Ising network of six spins with a staggered mode

With Pauli matrices X, Y, Z, and no cut-off on the quanta, whose energy is the unit,
H = h + a†a + gV(a + a†), g = 0.3,
h = 0.5(X₁ + X₂ + X₃ + X₄ + X₅ + X₆) − 0.5(Z₁Z₂ + Z₁Z₆ + Z₂Z₃ + Z₂Z₆ + Z₃Z₄ + Z₄Z₅ + Z₅Z₆),
V = Z₁ − Z₂ + Z₃ − Z₄ + Z₅ − Z₆.
Enclose the lowest energy E.

Bounds are rounded outwards (lower ones down, upper ones up). Gaps come from the printed numbers.

h has the lowest level −4.2224. With |A|² = A†A, dropping |a + gV|² leaves h − 0.09V² ≥ −4.385, where
V² = 6 − 2(Z₁Z₂ − Z₁Z₃ + Z₁Z₄ − Z₁Z₅ + Z₁Z₆ + Z₂Z₃ − Z₂Z₄ + Z₂Z₅ − Z₂Z₆ + Z₃Z₄ − Z₃Z₅ + Z₃Z₆ + Z₄Z₅ − Z₄Z₆ + Z₅Z₆).
The bound ignores the commutators
C = [h, V] = −i(Y₁ − Y₂ + Y₃ − Y₄ + Y₅ − Y₆),
D = [V, C] = −2(X₁ + X₂ + X₃ + X₄ + X₅ + X₆),
C†C = 6 − 2(Y₁Y₂ − Y₁Y₃ + Y₁Y₄ − Y₁Y₅ + Y₁Y₆ + Y₂Y₃ − Y₂Y₄ + Y₂Y₅ − Y₂Y₆ + Y₃Y₄ − Y₃Y₅ + Y₃Y₆ + Y₄Y₅ − Y₄Y₆ + Y₅Y₆).

Eigenstates have ⟨[H, Va]⟩ = ⟨(C − V)a − gV²⟩ = 0. Adding cg times this and its adjoint turns the square into |a + g(1 − c)V − gcC|², and leaves h − g²[(1 + c²)V² − c(1 − c)D + c²C†C]. Its lowest level, a lower bound on E for any c, is at least −4.316 at c = 0.15, −4.308 at 0.2, −4.308 at 0.25, −4.315 at 0.3 and −4.351 at 0.4 (near the best of eleven values tried, 20 ms in all). For c = 0.25 the operator is
h − 0.095625V² + 0.016875D − 0.005625C†C = −0.6075 + 0.46625(X₁ + X₂ + X₃ + X₄ + X₅ + X₆) + 0.01125(Y₁Y₂ − Y₁Y₃ + Y₁Y₄ − Y₁Y₅ + Y₁Y₆ + Y₂Y₃ − Y₂Y₄ + Y₂Y₅ − Y₂Y₆ + Y₃Y₄ − Y₃Y₅ + Y₃Y₆ + Y₄Y₅ − Y₄Y₆ + Y₅Y₆) − 0.30875(Z₁Z₂ + Z₁Z₆ + Z₂Z₃ + Z₃Z₄ + Z₄Z₅ + Z₅Z₆) − 0.19125(Z₁Z₃ − Z₁Z₄ + Z₁Z₅ + Z₂Z₄ − Z₂Z₅ + Z₃Z₅ − Z₃Z₆ + Z₄Z₆) − 0.69125Z₂Z₆.

The adiabatic bound works with the coordinate q = (a + a†)/2 instead. The zero-point energy of an oscillator of frequency κ gives a†a ≥ (1 − κ²)q² − (1 − κ)/2, and what is left can be minimized at each q. The lowest level of h + 0.6qV is concave in q, so it lies above its chords, and its slope is at most 3.6 in size. At q = 0, ±0.4, …, ±2.4 it is at least −4.223, −4.268, −4.416, −4.729, −5.301, −6.148, −7.207. With κ = 0.65 the worst piece is −4.223 − 0.1125q + 0.5775q² − 0.175, at q ≈ 0.097, so E ≥ −4.404. A finer and wider grid gives −4.398 at κ = 0.65, and a coherent state at q = 0 gives E ≤ −4.222.

Ritz gives −4.2631 with 1 quantum, −4.2685 with 2 and −4.269676 with 4. From below, E ≥ x if every 64×64 pivot Fₙ = h + n − x − (n + 1)g²VFₙ₊₁⁻¹V is positive, where a completed square shows Fₙ ≥ n/2 for large n. With that and Ritz at 23 quanta, E is in [−4.2697179, −4.2697178] (70 ms). Relative to the shift from h's level (≈ 0.0473) the gaps are 244% (square), 81% (commutator) and 271% (adiabatic).

uncertified means | h | V² | D | C†C
lowest level at c = 0 | −4.16 | 2.45 | 7.68 | 6.38
at c = 0.25 | −4.19 | 2.10 | 7.22 | 6.55
Ritz state, with ⟨a†a⟩ ≈ 0.025 | −4.17 | 1.77 | 6.71 | 7.39

As g varies, with the lower bounds on the left:
g | square | commutator (c) | adiabatic (κ) | E | coherent state
0.075 | −4.231 | −4.227 (0.2) | −4.233 (0.98) | [−4.225, −4.224] | −4.222
0.15 | −4.256 | −4.240 (0.2) | −4.258 (0.93) | [−4.233, −4.232] | −4.222
0.225 | −4.302 | −4.265 (0.2) | −4.313 (0.82) | [−4.247, −4.246] | −4.222
0.3 | −4.385 | −4.308 (0.25) | −4.398 (0.65) | [−4.270, −4.269] | −4.222
0.45 | −5.506 | −5.462 (0.05) | −5.763 (0.05) | [−5.311, −5.310] | −5.269
0.6 | −10.735 | −10.725 (0.02) | −11.177 (0) | [−10.683, −10.682] | −10.672